Anticommuting sets for eight Majorana fermions with seven couplings

The γᵢ are Hermitian, with γᵢγⱼ + γⱼγᵢ = 2δᵢⱼ, and act on 16 states, of both fermion parities. A string is a Hermitian product such as iγ₁γ₂, and squares to 1. Enclose the lowest eigenvalue E₀ of
  (a) H = 2iγ₂γ₄ + iγ₂γ₅ − 4iγ₂γ₈ + 3γ₁γ₂γ₃γ₄ + 3γ₁γ₂γ₃γ₈ + 4γ₁γ₂γ₅γ₇ + 2γ₂γ₃γ₅γ₆
  (b) H = −iγ₂γ₄ + iγ₂γ₅ + iγ₂γ₈ − γ₁γ₂γ₃γ₄ − γ₁γ₂γ₃γ₈ + γ₁γ₂γ₅γ₇ − γ₂γ₃γ₅γ₆
  (c) H = 2iγ₂γ₄ − 4iγ₂γ₅ − 2iγ₂γ₈ − 3γ₁γ₂γ₃γ₄ − 4γ₁γ₂γ₃γ₈ + 3γ₁γ₂γ₅γ₇ + 4γ₂γ₃γ₅γ₆

Bounds are rounded outwards (lower ones down, upper ones up). Percentages come from the rounded numbers as printed.

(a) Giving each term its own lowest eigenvalue, E₀ ≥ −19. These terms anticommute:
  iγ₂γ₄ with iγ₂γ₅, iγ₂γ₈, γ₁γ₂γ₃γ₈, γ₁γ₂γ₅γ₇, γ₂γ₃γ₅γ₆
  iγ₂γ₅ with iγ₂γ₈, γ₁γ₂γ₃γ₄, γ₁γ₂γ₃γ₈
  iγ₂γ₈ with γ₁γ₂γ₃γ₄, γ₁γ₂γ₅γ₇, γ₂γ₃γ₅γ₆
  γ₁γ₂γ₃γ₄ with γ₁γ₂γ₃γ₈
A sum Σ aP of mutually anticommuting strings squares to Σ a², so it is at least −√(Σ a²). Splitting the terms into such groups,
  2iγ₂γ₄ + 4γ₁γ₂γ₅γ₇ − 4iγ₂γ₈ ≥ −√(4 + 16 + 16) = −6
  3γ₁γ₂γ₃γ₄ + iγ₂γ₅ + 3γ₁γ₂γ₃γ₈ ≥ −√(9 + 1 + 9) = −√19
  2γ₂γ₃γ₅γ₆ ≥ −2
and E₀ ≥ −8 − √19 ≥ −12.3589.

Putting a = ⟨P⟩ gives Σ⟨P⟩² ≤ 1 on any such set. These inequalities can be added with weights, even where the sets overlap. The weighted sets
  3 × {iγ₂γ₄, iγ₂γ₈, γ₂γ₃γ₅γ₆}
  6 × {iγ₂γ₄, iγ₂γ₈, γ₁γ₂γ₅γ₇}
  5 × {iγ₂γ₅, γ₁γ₂γ₃γ₄, γ₁γ₂γ₃γ₈}
add up to 9⟨iγ₂γ₄⟩² + 5⟨iγ₂γ₅⟩² + 9⟨iγ₂γ₈⟩² + 5⟨γ₁γ₂γ₃γ₄⟩² + 5⟨γ₁γ₂γ₃γ₈⟩² + 6⟨γ₁γ₂γ₅γ₇⟩² + 3⟨γ₂γ₃γ₅γ₆⟩² ≤ 14. By Cauchy–Schwarz, with each squared coupling divided by its coefficient in that sum,
  ⟨H⟩² ≤ 14·(4/9 + 1/5 + 16/9 + 9/5 + 9/5 + 16/6 + 4/3) = 6314/45,
so E₀ ≥ −11.8453.

For an upper bound, start from the uniform mixture with γ₂γ₃γ₅γ₆ = γ₁γ₂γ₅γ₇ = γ₁γ₂γ₃γ₈ = −1. With c = cos θ and s = sin θ, U = exp(iθG/2) has U†PU = cP + i·sPG if P anticommutes with G. Apply U in turn for
  G = iγ₄γ₈, c₁ = 21/29, s₁ = −20/29
  G = γ₃γ₅γ₆γ₈, c₂ = 15/17, s₂ = −8/17
Only products of the fixed strings have nonzero means in the starting state, so ⟨iγ₂γ₄⟩ = ⟨iγ₂γ₅⟩ = 0, ⟨iγ₂γ₈⟩ = −s₂ = 8/17, ⟨γ₁γ₂γ₃γ₄⟩ = s₁c₂ = −300/493, ⟨γ₁γ₂γ₃γ₈⟩ = −c₁ = −21/29, ⟨γ₁γ₂γ₅γ₇⟩ = ⟨γ₂γ₃γ₅γ₆⟩ = −c₂ = −15/17. This gives ⟨H⟩ = −4·(8/17) + 3·(−300/493) + 3·(−21/29) + 4·(−15/17) + 2·(−15/17) = −5509/493 ≤ −11.1744.

Hence −11.8453 ≤ E₀ ≤ −11.1744, a gap of 6.0% of the trial energy's depth below the spectrum's mean (at 0). Numerically (uncertified) E₀ ≈ −11.3431, so the lower bound has 75% of the slack.

(b) Term by term, E₀ ≥ −7. Grouping the terms,
  −iγ₂γ₄ − γ₂γ₃γ₅γ₆ + iγ₂γ₈ ≥ −√(1 + 1 + 1) = −√3
  −γ₁γ₂γ₃γ₄ + iγ₂γ₅ − γ₁γ₂γ₃γ₈ ≥ −√(1 + 1 + 1) = −√3
  γ₁γ₂γ₅γ₇ ≥ −1
and E₀ ≥ −1 − 2√3 ≥ −4.4642.

The weighted sets
  2 × {iγ₂γ₄, iγ₂γ₈, γ₂γ₃γ₅γ₆}
  2 × {iγ₂γ₄, iγ₂γ₈, γ₁γ₂γ₅γ₇}
  3 × {iγ₂γ₅, γ₁γ₂γ₃γ₄, γ₁γ₂γ₃γ₈}
add up to 4⟨iγ₂γ₄⟩² + 3⟨iγ₂γ₅⟩² + 4⟨iγ₂γ₈⟩² + 3⟨γ₁γ₂γ₃γ₄⟩² + 3⟨γ₁γ₂γ₃γ₈⟩² + 2⟨γ₁γ₂γ₅γ₇⟩² + 2⟨γ₂γ₃γ₅γ₆⟩² ≤ 7. By Cauchy–Schwarz,
  ⟨H⟩² ≤ 7·(1/4 + 1/3 + 1/4 + 1/3 + 1/3 + 1/2 + 1/2) = 35/2,
so E₀ ≥ −√70/2 ≥ −4.1834.

For an upper bound, start from the uniform mixture with iγ₂γ₅ = iγ₃γ₆ = iγ₁γ₇ = −1. Apply U in turn for
  G = γ₁γ₃γ₄γ₅, c₁ = 21/29, s₁ = −20/29
  G = γ₁γ₃γ₅γ₈, c₂ = 21/29, s₂ = 20/29
  G = γ₃γ₄γ₅γ₆, c₃ = 24/25, s₃ = 7/25
  G = γ₁γ₅γ₇γ₈, c₄ = 24/25, s₄ = −7/25
Then ⟨iγ₂γ₄⟩ = s₃ = 7/25, ⟨iγ₂γ₅⟩ = −c₁c₂c₃c₄ = −254016/525625, ⟨iγ₂γ₈⟩ = c₃s₄ = −168/625, ⟨γ₁γ₂γ₃γ₄⟩ = −s₁c₄ + c₁s₂s₃s₄ = 65484/105125, ⟨γ₁γ₂γ₃γ₈⟩ = c₁s₂c₃ = 2016/4205, ⟨γ₁γ₂γ₅γ₇⟩ = −c₃c₄ = −576/625, ⟨γ₂γ₃γ₅γ₆⟩ = c₃c₄ = 576/625. This gives ⟨H⟩ = −7/25 − 254016/525625 − 168/625 − 65484/105125 − 2016/4205 − 576/625 − 576/625 ≤ −3.9776.

Hence −4.1834 ≤ E₀ ≤ −3.9776, a gap of 5.2% of the trial energy's depth below the spectrum's mean (at 0). Numerically E₀ ≈ −3.9910, so the lower bound has 93% of the slack.

(c) Term by term, E₀ ≥ −22. Grouping the terms,
  2iγ₂γ₄ + 4γ₂γ₃γ₅γ₆ − 2iγ₂γ₈ ≥ −√(4 + 16 + 4) = −2√6
  −3γ₁γ₂γ₃γ₄ − 4iγ₂γ₅ − 4γ₁γ₂γ₃γ₈ ≥ −√(9 + 16 + 16) = −√41
  3γ₁γ₂γ₅γ₇ ≥ −3
and E₀ ≥ −3 − 2√6 − √41 ≥ −14.3022.

The weighted sets
  4 × {iγ₂γ₄, iγ₂γ₈, γ₂γ₃γ₅γ₆}
  3 × {iγ₂γ₄, iγ₂γ₈, γ₁γ₂γ₅γ₇}
  6 × {iγ₂γ₅, γ₁γ₂γ₃γ₄, γ₁γ₂γ₃γ₈}
add up to 7⟨iγ₂γ₄⟩² + 6⟨iγ₂γ₅⟩² + 7⟨iγ₂γ₈⟩² + 6⟨γ₁γ₂γ₃γ₄⟩² + 6⟨γ₁γ₂γ₃γ₈⟩² + 3⟨γ₁γ₂γ₅γ₇⟩² + 4⟨γ₂γ₃γ₅γ₆⟩² ≤ 13. By Cauchy–Schwarz,
  ⟨H⟩² ≤ 13·(4/7 + 16/6 + 4/7 + 9/6 + 16/6 + 9/3 + 16/4) = 8177/42,
so E₀ ≥ −13.9532.

For an upper bound, start from the uniform mixture with γ₂γ₃γ₅γ₆ = γ₁γ₂γ₅γ₇ = −1, γ₁γ₂γ₃γ₈ = 1. Apply U in turn for
  G = γ₁γ₃γ₅γ₈, c₁ = 21/29, s₁ = 20/29
  G = iγ₄γ₈, c₂ = 4/5, s₂ = −3/5
  G = γ₁γ₃γ₄γ₈, c₃ = 40/41, s₃ = −9/41
Then ⟨iγ₂γ₄⟩ = c₁c₂s₃ = −756/5945, ⟨iγ₂γ₅⟩ = s₁ = 20/29, ⟨iγ₂γ₈⟩ = c₁s₂s₃ = 567/5945, ⟨γ₁γ₂γ₃γ₄⟩ = −c₁s₂c₃ = 504/1189, ⟨γ₁γ₂γ₃γ₈⟩ = c₁c₂c₃ = 672/1189, ⟨γ₁γ₂γ₅γ₇⟩ = ⟨γ₂γ₃γ₅γ₆⟩ = −c₃ = −40/41. This gives ⟨H⟩ = 2·(−756/5945) − 4·(20/29) − 2·(567/5945) − 3·(504/1189) − 4·(672/1189) + 3·(−40/41) + 4·(−40/41) ≤ −13.5653.

Hence −13.9532 ≤ E₀ ≤ −13.5653, a gap of 2.9% of the trial energy's depth below the spectrum's mean (at 0). Numerically E₀ ≈ −13.7016, so the lower bound has 65% of the slack.